An exciton in a square quantum well in a magnetic field

An electron and a hole with m_h/m_e = 1 lie between hard walls at z = 0 and 0.5. With p their relative momentum in the plane and r their distance, H = ½(p + A)² − 0.25∂²/∂z_e² − 0.25∂²/∂z_h² − 1/r, and A = 0.25(−y, x), in effective atomic units. In the continuum, enclose E, the lowest level with L_z = 0 that is even about the midplane, measured from 2π² + 0.25.

Bounds are rounded outwards (lower ones down, upper ones up), with the costs Δ rounded down, and θ and the lowest K up. Percentages come from the printed bounds, and the one after “at most” is rounded up.

With ρ the distance in the plane, 1/r ≤ 1/ρ, and dropping the diamagnetic term gives the two-dimensional level n = 1/2, E ≥ −2 − 0.25, the last term being B(L_z − 1)/2.

Subband n is sin(nπz/0.5). The next six pairs of electron and hole subbands of even parity, (2, 2), (1, 3), (3, 1), (3, 3), (2, 4) and (4, 2), cost 3, 4, 4, 8, 9 and 9 times 2π² more than the lowest, or at least Δ = 59.2, 78.9, 78.9, 157, 177 and 177. Hydrogen's ground state and the diamagnetic inequality give ⟨1/r⟩ ≤ √(2⟨K⟩) for the whole kinetic energy K. The ratio of that bound to K's excess over the threshold falls as K grows. So in the higher subbands it is greatest at their lowest K, about 79.3, where it's √158.6/59.2 ≤ θ = 0.22. So 0.78Δ is left after the attraction. Let V(ρ) be the elements of 1/r from the lowest subband, with V₁ the diagonal one. Keeping that subband alone, the planar well of depth V₁ bounds E from above. Completing a square with each higher subband's remaining cost gives the deeper well W = V₁ + ΣV²/(0.78Δ), which bounds it from below. The table shows three of the V. Its W sums five, unrounded, and charges the rest of the variance to the sixth Δ.
ρ | 1/ρ | V₁ | V to (2, 2) | V to (1, 3) | V to (3, 1) | variance of 1/r | W | 0.83/ρ + 0.34 + 0.03125ρ²
0.02 | 50.0 | 16.0 | 6.4 | −3.3 | −3.3 | 160 | 18.0 | 41.8
0.03 | 33.3 | 13.7 | 4.9 | −2.6 | −2.6 | 78 | 14.7 | 28.0
0.05 | 20.0 | 10.8 | 3.2 | −1.7 | −1.7 | 27 | 11.2 | 16.9
0.09 | 11.1 | 7.76 | 1.7 | −0.92 | −0.92 | 5.8 | 7.86 | 9.56
0.1 | 10.0 | 7.26 | 1.5 | −0.80 | −0.80 | 4.3 | 7.33 | 8.64
0.2 | 5.00 | 4.37 | 0.46 | −0.26 | −0.26 | 0.37 | 4.38 | 4.49
0.4 | 2.50 | 2.39 | 0.096 | −0.055 | −0.055 | 0.015 | 2.39 | 2.42
0.6 | 1.67 | 1.63 | 0.033 | −0.019 | −0.019 | 0.0018 | 1.63 | 1.73
1 | 1.00 | 0.992 | 0.0077 | −0.0045 | −0.0045 | 1.0e-4 | 0.992 | 1.20
2 | 0.500 | 0.499 | 0.0010 | −5.9e-4 | −5.9e-4 | 1.7e-6 | 0.499 | 0.880
The last column is proved to exceed W, so E ≥ −0.25 − 0.34 − 0.83²/(2·0.5²) ≥ −1.97. The mean squared separation along z is 0.25·(1/6 − 1/π²) ≈ 0.01634, so far out V₁ ≈ 1/ρ − 0.00817/ρ³.

Fine staircases put V₁'s level between −1.5466 and −1.5422, so E ≤ −1.5422. All the V² add up to the variance of 1/r in the lowest subband, so W's sum can stop after a few terms, with the remainder charged to the next Δ:
terms | next Δ | lower | gap/binding | seconds
0 | 59.2 | −1.5784 | 2.3% | 0.4
1 | 78.9 | −1.5725 | 2.0% | 0.4
2 | 78.9 | −1.5725 | 2.0% | 0.5
3 | 157 | −1.5656 | 1.5% | 0.4
5 | 177 | −1.5650 | 1.5% | 0.4
So one subband misses at most 1.5% of the binding energy, which is taken at the upper bound. The staircases' own error is 19% of the last gap.

The one-subband state has ⟨ρ⟩ ≈ 0.668 and ⟨V₁⟩ ≈ 2.30, and ⟨V²⟩/Δ is 0.39/59.2 ≈ 0.0066 for (2, 2), 0.11/78.9 ≈ 0.0014 for (1, 3), 0.11/78.9 ≈ 0.0014 for (3, 1), 0.16/157 ≈ 0.0010 for (3, 3) and 0.039/177 ≈ 2.2e-4 for (2, 4) (uncertified).

Scaling the width, with each E measured from its own subband:
width | θ | lower | upper | gap/binding
0.15 | 0.064 | −1.91592 | −1.91126 | 0.24%
0.3 | 0.13 | −1.7293 | −1.7182 | 0.65%
0.4 | 0.18 | −1.6386 | −1.6221 | 1.0%
0.5 | 0.22 | −1.5650 | −1.5422 | 1.5%
0.6 | 0.26 | −1.5043 | −1.4741 | 2.0%